A ladder of bounds on the lowest ¹A₁, ³B₂ and ¹B₂ levels of Li₂H⁵⁺ (equilateral triangle, R = 0.6 bohr)

Two electrons move in the continuum around fixed nuclei: Li(1), Li(2) and H form an equilateral triangle of side R, where R = 0.6. In atomic units Ĥ = h₁ + h₂ + 1/r₁₂, with h = −∇²/2 − 3/r_Li(1) − 3/r_Li(2) − 1/r_H. Energies omit the nuclear repulsion, 2·3/0.6 + 9/0.6 = 25. The point group is C2v, with Li(1) at (0, 0.30, −0.07), Li(2) at (0, −0.30, −0.07) and H at (0, 0, 0.45). In each of the sectors ¹A₁ (totally symmetric), ³B₂ (transforming like y) and ¹B₂, the levels are E₀ ≤ E₁ ≤ …, with each multiplet counted once. Enclose E₀.

Bounds are rounded outwards (lower ones and ρ down, upper ones up). Percentage gaps come from the printed numbers.

The simplest bound unites the centres. With the hydrogen-like g_A = −∇²/2 − 7/r_A, h = (3/7)g_Li(1) + (3/7)g_Li(2) + (1/7)g_H, so dropping the repulsion and filling each g's shells gives at least −49 for singlets (1s²) and −30.625 for triplets (1s 2s). The states of h below −1.94 are counted by the eigenvalues above 1 of its Birman–Schwinger kernel. Expanding that in 1518 Sturmians, with a bound on the rest, shows that eigenvalue number 15 is at most 0.918, so there are only 14: 7×a₁ + 3×b₂ + 3×b₁ + a₂. Gaussian orbitals |i⟩ approximate those, and 4×a₁ + 2×b₂ + a₂ + 2×b₁ more, marked °, allow for correlation. Bounds on their residuals prove h ≥ Σ eᵢ|i⟩⟨i| − 1.94(1 − P), where P projects on all 23. These are the main ones used below, with their radius about the centre of charge, their mean inverse distance from each kind of centre (which shows where they sit) and their e:

orbital | √⟨r²⟩ | ⟨1/r_Li(1)⟩ | ⟨1/r_H⟩ | e
1a₁ | 0.479 | 2.72 | 1.87 | −12.195
1b₂ | 0.694 | 2.29 | 1.40 | −7.238
2a₁ | 0.886 | 1.36 | 1.84 | −5.547
3a₁ | 1.3 | 1.04 | 0.89 | −4.203
2b₂ | 1.7 | 0.87 | 0.74 | −2.966
4a₁ | 1.5 | 0.87 | 0.85 | −2.871
3b₂ | 1.6 | 0.80 | 0.76 | −2.765
4b₂° | 1.3 | 2.18 | 1.19 | −0.854

¹A₁ has 11·12/2 (a₁⊗a₁) + 5·6/2 (b₂⊗b₂) + 5·6/2 (b₁⊗b₁) + 2·3/2 (a₂⊗a₂) = 99 configurations. ³B₂ has 11·5 (a₁⊗b₂) + 5·2 (b₁⊗a₂) = 65 configurations. ¹B₂ has 11·5 (a₁⊗b₂) + 5·2 (b₁⊗a₂) = 65 configurations. Without repulsion a configuration has its bare energy, the sum of its e. A state with an electron outside P is only known to lie above −12.195 − 1.94 = −14.135, a ceiling on every bound from these orbitals. Bazley's projection restores part of the repulsion: by Cauchy–Schwarz, 1/r₁₂ is at least the operator that is (Q r₁₂ Q)⁻¹ on a set Q of configurations and 0 elsewhere, so that replacement lowers every level.

Alone in Q, a configuration is lifted by 1/⟨r₁₂⟩, which is less than its true ⟨1/r₁₂⟩, while the others stay at their bare energies. The lowest few are:

sector | configuration | bare | ⟨r₁₂⟩ | bare + 1/⟨r₁₂⟩ | ⟨1/r₁₂⟩
¹A₁ | (1a₁)² | −12.195 − 12.195 = −24.390 | 0.6145 | −22.76 | 2.13
¹A₁ | 1a₁ 2a₁ | −12.195 − 5.547 = −17.742 | 0.8640 | −16.58 | 1.52
¹A₁ | 1a₁ 3a₁ | −12.195 − 4.203 = −16.398 | 1.305 | −15.63 | 1.06
¹A₁ | 1a₁ 4a₁ | −12.195 − 2.871 = −15.066 | 1.462 | −14.38 | 0.860
³B₂ | 1a₁ 1b₂ | −12.195 − 7.238 = −19.433 | 0.8931 | −18.31 | 1.30
³B₂ | 1a₁ 2b₂ | −12.195 − 2.966 = −15.161 | 1.694 | −14.57 | 0.716
³B₂ | 1a₁ 3b₂ | −12.195 − 2.765 = −14.960 | 1.569 | −14.32 | 0.759
³B₂ | 1a₁ 4b₂° | −12.195 − 0.854 = −13.049 | 1.142 | −12.17 | 1.27
¹B₂ | 1a₁ 1b₂ | −12.195 − 7.238 = −19.433 | 0.6382 | −17.87 | 2.15
¹B₂ | 1a₁ 2b₂ | −12.195 − 2.966 = −15.161 | 1.684 | −14.57 | 0.816
¹B₂ | 1a₁ 3b₂ | −12.195 − 2.765 = −14.960 | 1.564 | −14.32 | 0.794
¹B₂ | 1a₁ 4b₂° | −12.195 − 0.854 = −13.049 | 1.121 | −12.16 | 1.63

With Q made of all configurations of the lowest orbitals (9.6 s in all), each sector's first two levels are bounded as follows:

orbitals | size of Q in ¹A₁ | E₀ ≥ | E₁ ≥ | size of Q in ³B₂ | E₀ ≥ | E₁ ≥ | size of Q in ¹B₂ | E₀ ≥ | E₁ ≥
1 | 1 | −22.763 | −17.742 | 0 | −19.433 | −15.161 | 0 | −19.433 | −15.161
2 | 2 | −22.719 | −17.742 | 1 | −18.314 | −15.161 | 1 | −17.867 | −15.161
3 | 4 | −22.706 | −16.581 | 2 | −18.314 | −15.161 | 2 | −17.865 | −15.161
4 | 5 | −22.698 | −16.581 | 2 | −18.314 | −15.161 | 2 | −17.865 | −15.161
6 | 10 | −22.651 | −16.579 | 6 | −18.280 | −14.960 | 6 | −17.814 | −14.960
9 | 18 | −22.650 | −16.568 | 13 | −18.273 | −14.556 | 13 | −17.797 | −14.526
14 | 41 | −22.633 | −16.524 | 24 | −18.267 | −14.554 | 24 | −17.796 | −14.526
18 | 60 | −22.603 | −16.497 | 46 | −18.225 | −14.504 | 46 | −17.646 | −14.447
23 | 99 | −22.483 | −16.397 | 65 | −18.190 | −14.500 | 65 | −17.595 | −14.439

For a normalized ψ of K symmetrized correlated Gaussians, λ = ⟨Ĥ⟩ is an upper bound and r = (Ĥ − λ)ψ is the residual. If λ < ρ ≤ E₁, then (Ĥ − E₀)(Ĥ − ρ) ≥ 0, which gives Temple's E₀ ≥ λ − ‖r‖²/(ρ − λ). Even with half its kinetic energy, h is certified to stay above −17.1. So with T the electrons' kinetic energy and any s > 0, Ĥ + c ≥ (T + s)/2 for c = 34.2 + s/2. Dividing the product by Ĥ + c discounts the residual's short wavelengths, and gives the weighted bound E₀ ≥ λ − μ(ρ + c)/(ρ − λ) for a certified μ ≥ 2⟨r|(T + s)⁻¹|r⟩. Both norms are rounded up far enough to cover the rounding of λ.

¹A₁ has ρ = −16.397, s = 10 and c = 39.2:

K | λ | ‖r‖² | μ | Temple's bound | weighted bound | seconds
4 | −22.271 | 36.2 | 0.167 | −28.44 | −22.920 | 0.08
8 | −22.335 | 19.1 | 0.0471 | −25.56 | −22.516 | 0.2
16 | −22.3516 | 12.4 | 0.0105 | −24.44 | −22.3919 | 0.4
32 | −22.35533 | 4.03 | 0.00133 | −23.032 | −22.36043 | 1.0
64 | −22.355798 | 2.66 | 0.000147 | −22.803 | −22.356361 | 3.4
128 | −22.3558476 | 0.672 | 1.31×10⁻⁵ | −22.469 | −22.3558978 | 12
256 | −22.35585156 | 0.420 | 2.26×10⁻⁶ | −22.4264 | −22.35586021 | 44

In the last row ρ − λ = 5.95885156, so the weighted bound subtracts 2.26×10⁻⁶·22.803/5.95885156 ≤ 0.00000865.

³B₂ has ρ = −14.5, s = 10 and c = 39.2:

K | λ | ‖r‖² | μ | Temple's bound | weighted bound | seconds
4 | −18.048 | 39.2 | 0.213 | −29.1 | −19.531 | 0.08
8 | −18.130 | 21.7 | 0.0652 | −24.11 | −18.574 | 0.2
16 | −18.1566 | 12.5 | 0.0132 | −21.58 | −18.2458 | 0.5
32 | −18.1616 | 5.86 | 0.00183 | −19.77 | −18.1740 | 1.2
64 | −18.16230 | 2.25 | 0.000185 | −18.777 | −18.16355 | 3.9
128 | −18.162366 | 0.663 | 2.54×10⁻⁵ | −18.344 | −18.162538 | 12
256 | −18.1623738 | 0.509 | 4.78×10⁻⁶ | −18.302 | −18.1624061 | 45

In the last row ρ − λ = 3.6623738, so the weighted bound subtracts 4.78×10⁻⁶·24.7/3.6623738 ≤ 0.0000323.

¹B₂ has ρ = −14.439, s = 10 and c = 39.2:

K | λ | ‖r‖² | μ | Temple's bound | weighted bound | seconds
4 | −17.310 | 37.4 | 0.241 | −30.4 | −19.389 | 0.08
8 | −17.393 | 21.8 | 0.101 | −24.78 | −18.240 | 0.2
16 | −17.432 | 12.2 | 0.0189 | −21.51 | −17.589 | 0.5
32 | −17.4400 | 6.83 | 0.00296 | −19.72 | −17.4645 | 1.1
64 | −17.44115 | 2.52 | 0.000297 | −18.281 | −17.44360 | 3.4
128 | −17.441257 | 0.920 | 3.96×10⁻⁵ | −17.748 | −17.441584 | 12
256 | −17.4412696 | 0.443 | 6.99×10⁻⁶ | −17.589 | −17.4413273 | 43

In the last row ρ − λ = 3.0022696, so the weighted bound subtracts 6.99×10⁻⁶·24.761/3.0022696 ≤ 0.0000577.

Here are the lower bounds together. In brackets is each one's gap to the best upper bound, relative to the ionization energy (the ion's ground energy, from a separate trial function, less this level's upper bound: −12.194 + 22.355 = 10.161 for ¹A₁, −12.194 + 18.162 = 5.968 for ³B₂, −12.194 + 17.441 = 5.247 for ¹B₂).

method | ¹A₁ | ³B₂ | ¹B₂
united centres | −49 (262%) | −30.625 (209%) | −49 (601%)
bare | −24.390 (20%) | −19.433 (21%) | −19.433 (38%)
Bazley, one configuration | −22.763 (4.0%) | −18.314 (2.5%) | −17.867 (8.1%)
Bazley, 23 orbitals | −22.483 (1.3%) | −18.190 (0.46%) | −17.595 (2.9%)
Temple | −22.4264 (0.69%) | −18.302 (2.3%) | −17.589 (2.8%)
weighted | −22.35586021 (0.000085%) | −18.1624061 (0.00054%) | −17.4413273 (0.0011%)
E₀ ∈ | [−22.35586021, −22.35585156] | [−18.1624061, −18.1623738] | [−17.4413273, −17.4412696]

³B₂ − ¹A₁ is in [4.19344546, 4.19348641], and the first row whose bound on ³B₂ proves that order is "bare". ¹B₂ − ¹A₁ is in [4.91452426, 4.91459061], and the first row whose bound on ¹B₂ proves that order is "bare". Adding 25 for the centres puts ¹A₁ above 2.644, at least 11.644 above separated ground-state Li²⁺ + Li²⁺ + H⁺ (−9/2 − 9/2 = −9). Adding 25 for the centres puts ³B₂ above 6.837, at least 15.837 above separated ground-state Li²⁺ + Li²⁺ + H⁺. The lowest triplet is ³B₂, as the same methods give ³A₁ ≥ −16.627, ³B₁ ≥ −16.188 and ³A₂ ≥ −14.227. The last trial functions have these means, which are not bounds (Σ runs over the electrons, and equivalent centres are averaged):

state | kinetic energy | r₁₂ | 1/r₁₂ | Σ1/r_Li(1) | Σ1/r_H
¹A₁ | 11.024 | 0.665 | 1.937 | 5.269 | 3.704
³B₂ | 13.058 | 0.932 | 1.240 | 4.873 | 3.223
¹B₂ | 11.923 | 0.743 | 1.833 | 4.666 | 3.200